Which operators carry a lower bound: 3 electrons in 3 orbitals of the radical anion of ketene

C₂H₂O⁻, the radical anion of ketene (SMILES C=C=O, with its heavy atoms numbered from the left). Bond lengths in Å: C2–O 1.27; C1–H4 1.11. We keep 3 electrons in 3 localized ROHF/6-31G* orbitals of the doublet, and freeze the other 20. Filled in the mean field: 1 = σ(C1–H4). Half filled: 2 = π*(C2–O). Empty: 3 = σ*(C1–H4).

Let a_p and b_p remove an up and a down electron from orbital p, and E_pq = a_p†a_q + b_p†b_q. Then H = Σ h_pq E_pq + ½ Σ (pq|rs) (E_pq E_rs − δ_qr E_ps) is defined by these rounded integrals, with h_pq = h_qp and (pq|rs) = (qp|rs) = (rs|pq). Any others are set to zero. That can drop small repulsion integrals. With that and the rounding, this H is only a model of the active space. Energies are in millihartree.
h11 = −1349, h22 = −582, h33 = −459, h12 = −3, h13 = −48, h23 = 72
(11|11) = 665, (11|22) = 259, (11|33) = 622, (22|22) = 514, (22|33) = 275, (33|33) = 631
(12|12) = 15, (13|13) = 149, (23|23) = 21
(11|12) = 42, (11|13) = 12, (11|23) = −47, (22|12) = −39, (22|13) = 30, (22|23) = 51, (33|12) = 35, (33|13) = 17, (33|23) = −42
(12|13) = −23, (12|23) = −13, (13|23) = 21

E₀ is the lowest energy of this finite-basis H for 3 electrons with total spin 1/2. ⟨H⟩ is linear in the moments γ_pq = ⟨E_pq⟩ and Γ(pq|rs) = ⟨E_pq E_rs⟩ − δ_qr γ_ps, the spin-free one- and two-electron reduced density matrices (RDMs). As H is real, we can take the state to be real, with γ_pq = γ_qp and Γ(pq|rs) = Γ(rs|pq) = Γ(qp|sr). Minimizing ⟨H⟩ over all values of the moments that meet a chosen set of necessary conditions is a semidefinite program, and gives a lower bound (the variational 2-RDM method, or bootstrap).

Our operators are the excitations E_pq, the triplet excitations M_pq = √6 b_p†a_q, the singlet pairs S_pq = b_q a_p + b_p a_q, the triplet pairs T_pq = √6 a_q a_p, the hole pairs S† and T†, and c_p = √2 a_p and c†. The square roots only clear fractions. Averaging a state over all directions of its spin leaves γ and Γ unchanged, so we always do so, for trial states too. Then γ and Γ determine the averages of our operators' products. Normal ordering gives
⟨M_pq†M_rs⟩ = 3δ_pr γ_qs − Γ(qp|rs) − 2Γ(qs|rp)
⟨S_pq†S_rs⟩ = Γ(pr|qs) + Γ(ps|qr)
For holes, add 2δ_pq w_rs + 2δ_rs w_pq − δ_ps w_rq − δ_rq w_ps to each Γ(pq|rs), where w = δ − γ.

The N-representability conditions that we impose are:
- Sum rules, two for the number of electrons and one for the total spin: R = Σ γ_pp − 3, R_pq = Σ_r Γ(pq|rr) − 2γ_pq and V = Σ Γ(pq|qp) are zero.
- Box bounds: 0 ≤ γ_pp ≤ 2, 0 ≤ Γ(pp|qq) ≤ 4, and any other γ is within ±1 and Γ within ±2.
- ⟨A†A⟩ ≥ 0 for each single operator A above.
- The square O†O has ⟨O†O⟩ ≥ 0 for every real combination O of the operators in a chosen basis, so that their moment matrix ⟨A†B⟩ is positive semidefinite. It has a block for each type of operator, and the constant 1 counts as type E. Complete blocks give the P (S, T), Q (S†, T†) and G (E, M) conditions.

This H is small enough to diagonalize, so we do that first. To make a trial state, we take the main kets of the exact lowest state, and optimize and round their amplitudes. This trial state, which we don't normalize, gives an upper bound. In its kets, pq creates the singlet pair a_p†b_q† + a_q†b_p†, pp creates a_p†b_p†, and a lone p creates a_p†.
ψ = 200|11 2⟩ − 17|33 2⟩ − 4|22 3⟩ + 3|33 1⟩ − 2|23 1⟩
Its energy is U ≈ −2125.638, and its correlation energy, counted from its first ket, is 13.6. The orbitals hold 1.98, 1.00 and 0.02 electrons. By the gap we mean U minus the lower bound, and by a gain or loss a rise or fall of the lower bound. We also use E₀ to judge our progress and decide when to stop.

We start with all 43 operators in the basis. The bound is then −2125.826, and the gap is 0.188. Adding the T1 and T2 conditions as well, ⟨O†O + OO†⟩ ≥ 0 for every cubic O, would leave 0.119. The question is which of our operators the bound needs, if we let the gap grow to a limit of about 1.7. Choices are made before rounding, and ties or very near ties are broken arbitrarily. Gains, losses and computed bounds follow from the rounded gaps, so a very small gain or loss shows as zero. Moments, matrix entries, weights and other diagnostics are each rounded from unrounded values, so they can disagree in the last digits, or show as zero when small. Numbers are computed in floating point unless they are called proved. Proved bounds are rounded outwards, and the windows between them come from the printed numbers, as do percentages. By the minimizer we mean the optimal moments, taken near their analytic centre if they aren't unique.

Leaving aside the smallest blocks:
block | operators | gap without it | gap with no other block
E | 10 | 0.190 | 14.46
M | 9 | 1.581 | 11.86
S | 6 | 0.914 | 236.5
S† | 6 | 0.566 | 268.9
T | 3 | 0.188 | 1684
T† | 3 | 0.188 | 1562

The dual solution is a certificate: it writes ⟨H⟩ as the bound plus nonnegative terms, such as weighted squares. A term's slack is its value in ψ, so the slacks add up to the gap and show where the bound, or ψ, falls short. In a tight certificate, an operator's square can therefore have a large weight only if the operator nearly annihilates ψ. A certificate's split into squares isn't unique, so squares that we quote in different places can come from different splits.

These are some of the certificate's main squares:
weight | operator | slack
323 | S13 − 0.22 S33 + 0.13 S23 − 0.07 S22 + … | 0.034
266 | M13 − 0.21 M33 − 0.15 M11 − 0.09 M31 + … | 0.126
165 | S13† − 0.29 S11† − 0.25 S12† + 0.09 S22† + … | 0.017
108 | E11 + E33 − 0.23 E23 − 2 + … | 0.002
75 | S22 + 0.48 S23 + … | 0.0002
Since S13 takes an electron from the nearly empty σ*(C1–H4), it nearly annihilates ψ, and its square averages to only 0.0003 there.
To see why M13 and M31 go together, note that M13|33 2⟩ = −M31|11 2⟩. These kets have amplitudes −17 and 200 in ψ, so they cancel in M13 − 0.085 M31. Its square averages to 0.0022 in ψ, against 0.045 for M13 alone.
Since S13† puts an electron into the nearly full σ(C1–H4), it nearly annihilates ψ, and its square averages to only 0.0005 there.

Losses from leaving out sum rules instead: the R_pp → 0.009; the other R_pq → 0.000; the spin rules → 0.142; all but R → 0.217.

We first remove the whole of blocks E, T, T†, c and c†, which leaves a gap of 0.190. From here we remove one operator at a time. Removing an operator is like adding an infinite ε to its diagonal entry in the moment matrix. As ε grows, the bound falls at the rate Z, the operator's diagonal entry in the certificate's Gram matrix. But Z shrinks as other operators take over, at first over the range r = −Z/(dZ/dε). So Zr is a rough guide to the loss. It is usually too low, and far too low if the others can't take over fully. One extra solve gives Z and r for every operator, from the interior-point solver's Hessian on the central path at a barrier weight of gap/200. The first time, we try every removal by solving again. After that we try the four with the least Zr, five at random, and those that lost least when last tried. We take the one that loses least, and the tables show it with a random sample of the others that we tried.

With 21 operators left, the gap is 0.190. We try 21 removals, and show 8.
operator | Z | r | Zr | loss
M11 | 13 | 0.0022 | 0.029 | 0.040
M12 | 1.3 | 0.024 | 0.031 | 0.095
M21 | 0.094 | 4.4 | 0.41 | 0.439
M32 | 0.066 | 4.1 | 0.27 | 0.358
S11 | 0.17 | 0.20 | 0.034 | 0.061
S13 | 309 | 0.00083 | 0.26 | 0.141
S22 | 101 | 0.0061 | 0.62 | 1.619
S23† | 0.051 | 0.49 | 0.025 | 0.051
We remove M11, which flips the spin in σ(C1–H4).
The new minimizer has γ12 = −0.005 (−0.001 in ψ; coefficient −6 in ⟨H⟩, counting every term with this moment). For A = M11, B = M12 and C = M21,
⟨A†A⟩ = 3γ11 − 3Γ(11|11) = 0
⟨A†B⟩ = 3γ12 − 3Γ(11|12) = −0.00157, ⟨B†B⟩ = 3γ22 − 2Γ(11|22) − Γ(12|21) = 0.024
⟨A†C⟩ = −3Γ(11|12) = 0.015, ⟨B†C⟩ = −3Γ(12|12) = 0.00, ⟨C†C⟩ = 3γ11 − 2Γ(11|22) − Γ(12|21) = 2.98
So O = A + 0.1B − 0.005C has ⟨O†O⟩ = −0.00015, against 0.00070 in ψ.

With 20 operators left, the gap is 0.230. We try 10 removals, and show 8.
operator | Z | r | Zr | loss
M33 | 30 | 0.0044 | 0.13 | 0.059
S12 | 0.045 | 0.74 | 0.033 | 0.061
S23 | 29 | 0.037 | 1.1 | 2.93
S33 | 22 | 0.0014 | 0.031 | 0.703
S11† | 8.7 | 0.0014 | 0.012 | 0.381
S13† | 85 | 0.00020 | 0.017 | 0.444
S22† | 67 | 0.0037 | 0.25 | 1.026
S33† | 0.068 | 0.18 | 0.012 | 0.025
We remove S33†, which puts a singlet pair into σ*(C1–H4). That makes S33 matter more: its loss rises from 0.703 to 1.900.
The new minimizer has γ13 = −0.004 (0.009 in ψ; coefficient −96 in ⟨H⟩). For A = S13†, B = S11†, C = S22† and D = S33†,
⟨A†A⟩ = 2 − γ11 − γ33 + Γ(11|33) + Γ(13|31) = 0.0002
⟨A†B⟩ = −2γ13 + 2Γ(11|13) = 0.0009, ⟨B†B⟩ = 4 − 4γ11 + 2Γ(11|11) = 0.0315
⟨A†C⟩ = 2Γ(12|32) = 0.0005, ⟨B†C⟩ = 2Γ(12|12) = −0.0024, ⟨C†C⟩ = 4 − 4γ22 + 2Γ(22|22) = 0.0018
⟨A†D⟩ = −2γ13 + 2Γ(13|33) = 0.008, ⟨B†D⟩ = 2Γ(13|13) = −0.340, ⟨C†D⟩ = 2Γ(23|23) = 0.000, ⟨D†D⟩ = 4 − 4γ33 + 2Γ(33|33) = 3.97
So O = A − 0.9B − 0.8C − 0.08D has ⟨O†O⟩ = −0.0038, against 0.0016 in ψ.

With 19 operators left, the gap is 0.255. We try 10 removals, and show 8.
operator | Z | r | Zr | loss
M12 | 0.59 | 0.030 | 0.018 | 0.050
M13 | 261 | 0.031 | 8.1 | 3.88
S11 | 0.26 | 0.22 | 0.057 | 0.104
S12 | 0.052 | 0.85 | 0.044 | 0.074
S22 | 110 | 0.0091 | 1.0 | 3.73
S23 | 30 | 0.058 | 1.7 | 3.15
S11† | 0.40 | 0.090 | 0.036 | 0.395
S23† | 0.014 | 0.95 | 0.013 | 0.023
We remove S23†, which puts a singlet pair into π*(C2–O) and σ*(C1–H4). That makes S12 matter more: its loss rises from 0.074 to 0.491.
The new minimizer has γ12 = −0.0035 (−0.0015 in ψ; coefficient −6 in ⟨H⟩). For A = S22†, B = S12† and C = S23†,
⟨A†A⟩ = 4 − 4γ22 + 2Γ(22|22) = 0.00182
⟨A†B⟩ = −2γ12 + 2Γ(12|22) = 0.00329, ⟨B†B⟩ = 2 − γ11 − γ22 + Γ(11|22) + Γ(12|21) = 0.0063
⟨A†C⟩ = −2γ23 + 2Γ(22|23) = −0.003, ⟨B†C⟩ = −γ13 + Γ(12|23) + Γ(13|22) = 0.039, ⟨C†C⟩ = 2 − γ22 − γ33 + Γ(22|33) + Γ(23|32) = 0.99
So O = A − 0.7B + 0.03C has ⟨O†O⟩ = −0.00063, against 0.0015 in ψ.

With 18 operators left, the gap is 0.278. We try 11 removals, and show 7.
operator | Z | r | Zr | loss
M12 | 0.57 | 0.032 | 0.018 | 0.053
M21 | 0.12 | 6.2 | 0.74 | 1.225
M23 | 4.2 | 0.049 | 0.21 | 0.561
M33 | 38 | 0.0053 | 0.20 | 0.121
S11 | 0.26 | 0.24 | 0.062 | 0.109
S13 | 281 | 0.0016 | 0.45 | 0.332
S33 | 35 | 0.0022 | 0.077 | 1.911
We remove M12, which moves an electron from π*(C2–O) to σ(C1–H4) and flips its spin. That makes S11 matter more: its loss rises from 0.109 to 0.192.

With 17 operators left, the gap is 0.331. We try 9 removals, and show 8.
operator | Z | r | Zr | loss
M32 | 0.036 | 6.8 | 0.24 | 0.351
M33 | 41 | 0.0021 | 0.086 | 0.130
S13 | 247 | 0.0019 | 0.47 | 1.403
S22 | 107 | 0.018 | 1.9 | 43.9
S11† | 0.42 | 0.12 | 0.050 | 0.529
S12† | 23 | 0.084 | 1.9 | 77.1
S13† | 143 | 0.00050 | 0.072 | 5.15
S22† | 76 | 0.016 | 1.2 | 3.14
We remove M33, which flips the spin in σ*(C1–H4). That makes M13 matter more: its loss rises from 4.78 to 8.96.
The new minimizer has Γ(33|33) = 0.0162 (0.0148 in ψ) and γ13 = −0.014 (0.009 in ψ; coefficient −96 in ⟨H⟩). For A = M33, B = M13 and C = M31,
⟨A†A⟩ = 3γ33 − 3Γ(33|33) = 0
⟨A†B⟩ = −3Γ(13|33) = −0.0022, ⟨B†B⟩ = 3γ33 − 2Γ(11|33) − Γ(13|31) = 0.048
⟨A†C⟩ = 3γ13 − 3Γ(13|33) = −0.044, ⟨B†C⟩ = −3Γ(13|13) = 0.511, ⟨C†C⟩ = 3γ11 − 2Γ(11|33) − Γ(13|31) = 5.95
So O = A − 0.3B + 0.03C has ⟨O†O⟩ = −0.00084, against 0.0024 in ψ.

With 16 operators left, the gap is 0.461. We try 8 removals, and show 7.
operator | Z | r | Zr | loss
M23 | 2.7 | 0.33 | 0.89 | 0.644
M32 | 0.063 | 16 | 1.0 | 0.516
S11 | 0.13 | 0.65 | 0.085 | 0.303
S13 | 227 | 0.0012 | 0.27 | 16.26
S33 | 15 | 0.0062 | 0.093 | 81.7
S11† | 1.0 | 0.12 | 0.12 | 14.71
S22† | 94 | 0.0089 | 0.84 | 3.60
We remove S11, which takes a singlet pair from σ(C1–H4). That makes M31 matter more: its loss rises from 8.50 to 285.1.
The new minimizer has Γ(23|33) = 0.0096 (−0.002 in ψ; coefficient −84 in ⟨H⟩), Γ(11|11) = 1.98, Γ(12|13) = 0.025, Γ(13|13) = −0.174, Γ(22|33) = 0.017, Γ(23|32) = −0.004 and Γ(33|33) = 0.017. For O = S33 − 0.8 S23 + 0.1 S11,
⟨O†O⟩ = 2Γ(33|33) + 0.64[Γ(22|33) + Γ(23|32)] + 0.02Γ(11|11) − 3.2Γ(23|33) + 0.4Γ(13|13) − 0.32Γ(12|13) = 0.034 + 0.008 + 0.040 − 0.031 − 0.070 − 0.008 = −0.027, against 0.0069 in ψ.

With 15 operators left, the gap is 0.764. We try 11 removals, and show 6.
operator | Z | r | Zr | loss
M21 | 0.21 | 370 | 78 | 91.7
M22 | 0.13 | 76 | 10 | 2.86
M23 | 2.8 | 0.17 | 0.48 | 0.893
S13 | 251 | 0.00085 | 0.21 | 16.15
S11† | 1.2 | 0.10 | 0.12 | 52.4
S13† | 171 | 0.0010 | 0.17 | 26.24
We remove M23, which moves an electron from σ*(C1–H4) to π*(C2–O) and flips its spin. That makes M32 matter more: its loss rises from 1.366 to 3.75.
The new minimizer has γ13 = −0.22 (0.01 in ψ; coefficient −96 in ⟨H⟩). For A = M23 and B = M21,
⟨A†A⟩ = 3γ33 − 2Γ(22|33) − Γ(23|32) = 0.030
⟨A†B⟩ = 3γ13 − Γ(12|23) − 2Γ(13|22) = −0.37, ⟨B†B⟩ = 3γ11 − 2Γ(11|22) − Γ(12|21) = 2.97
So O = A + 0.1B has ⟨O†O⟩ = −0.014, against 0.052 in ψ.

Every removal that we try now would take the gap past our limit, so we stop. A check of all the removals shows that the cheapest, of M32, would raise it to 5.41. We end with these 14 operators, for which the bound is −2127.295 and the gap is 1.657:
Block M: M13, M21, M22, M31, M32
Block S: all but S11
Block S†: all but S23† and S33†

Losses don't add. Two operators that can stand in for each other lose more together than the sum, and two that need each other lose less. We try a random 40 of the 74 pairs that share an orbital or a block. These are the three that lose most relative to the sum, the two that lose least, and two more at random:
A | B | without A | without B | without both
M13 | M31 | 389 | 284.4 | 389
M13 | S13† | 389 | 106.9 | 547
M21 | S13† | 91.3 | 106.9 | 201.1
M22 | S12 | 15.96 | 6.63 | 69.1
M32 | S22 | 3.75 | 191.5 | 348
S12 | S13† | 6.63 | 106.9 | 219.7
S12† | S22† | 194.9 | 131.6 | 225.5

For comparison, a greedy search upwards from an empty basis picks these, with the gap after each: S12†, S22† and S23† → 1101; S11†, S13† and S33† → 268.9; S22 and S23 → 142.5; S12 → 57.7; S33 → 27.83; S13 → 5.85; S11 → 2.003; T13 and T23 → 1.673.

For a proof in whole numbers, we take the conditions that we chose, and leave out operators or split blocks wherever that loses little. We then search for whole numbers near their sum-of-squares certificate for 400⟨H⟩, by lattice reduction and simulated annealing, having found nothing good enough for 10⟨H⟩, 20⟨H⟩, 40⟨H⟩ or 100⟨H⟩. Each Gram matrix Z below is given by its lower triangle. It is positive semidefinite, since in Gaussian elimination every pivot is positive, and so Σ Z_AB ⟨A†B⟩ ≥ 0.

M13: 109696
M31: −9933 900
M21: 3067 −278 87
M22: 3079 −279 86 87
M32: −2916 264 −82 −82 78
Pivots: 109696, 0.56, 1.1, 0.48, 0.13

S13: 113818
S22: 2485 42094
S23: 8664 15016 18602
S33: −3800 2100 −3461 1701
S12: −434 −396 400 −174 31
Pivots: 113818, 42040, 12713, 239, 0.02

S13†: 66502
S22†: −5208 30682
S12†: −9044 −10207 16180
S11†: −4800 1500 5468 3017
Pivots: 66502, 30274, 11015, 154

Single squares, with |O|² = O†O: 2629|M33|²
Sum rules: −183317 R + 132028 R11 + 11728 R12 + 28800 R13 − 44465 R22 − 19756 R23 + 135519 R33 − 5062 V
Subtract the averages of all these from 400⟨H⟩. For example, these coefficients of 400⟨H⟩ split as follows:
γ13: −38400 = 19200 (S†) − 57600 (sum rules)
Γ(12|13): −18400 = −18402 (M) + 2 (remainder)
Γ(12|21): 6000 = −87 (M) + 31 (S) + 16180 (S†) − 10124 (sum rules)
Γ(13|13): 59600 = 59598 (M) + 2 (remainder)
Γ(13|22): 24000 = −5600 (M) + 800 (S) + 28800 (sum rules)
Γ(13|23): 16800 = 17496 (M) − 696 (S)
The remainder is −850111 − 438γ11 + 282γ33 + 22125Γ(11|33) + 2Γ(12|13) + 2Γ(13|13) + 7036Γ(22|22) + 500Γ(22|33) + 228Γ(33|33), which by the box bounds is at least −850995.
So E₀ ≥ −850995/400. The computed bound was −2127.295, so this shorter proof gives up 0.193.

With the trial state, we have proved −2127.488 ≤ E₀ ≤ −2125.637, a window of 1.851, or 14% of ψ's correlation energy. Our earlier diagonalization gave E₀ ≈ −2125.757, so the lower bound is off by 1.731 and the upper by 0.120.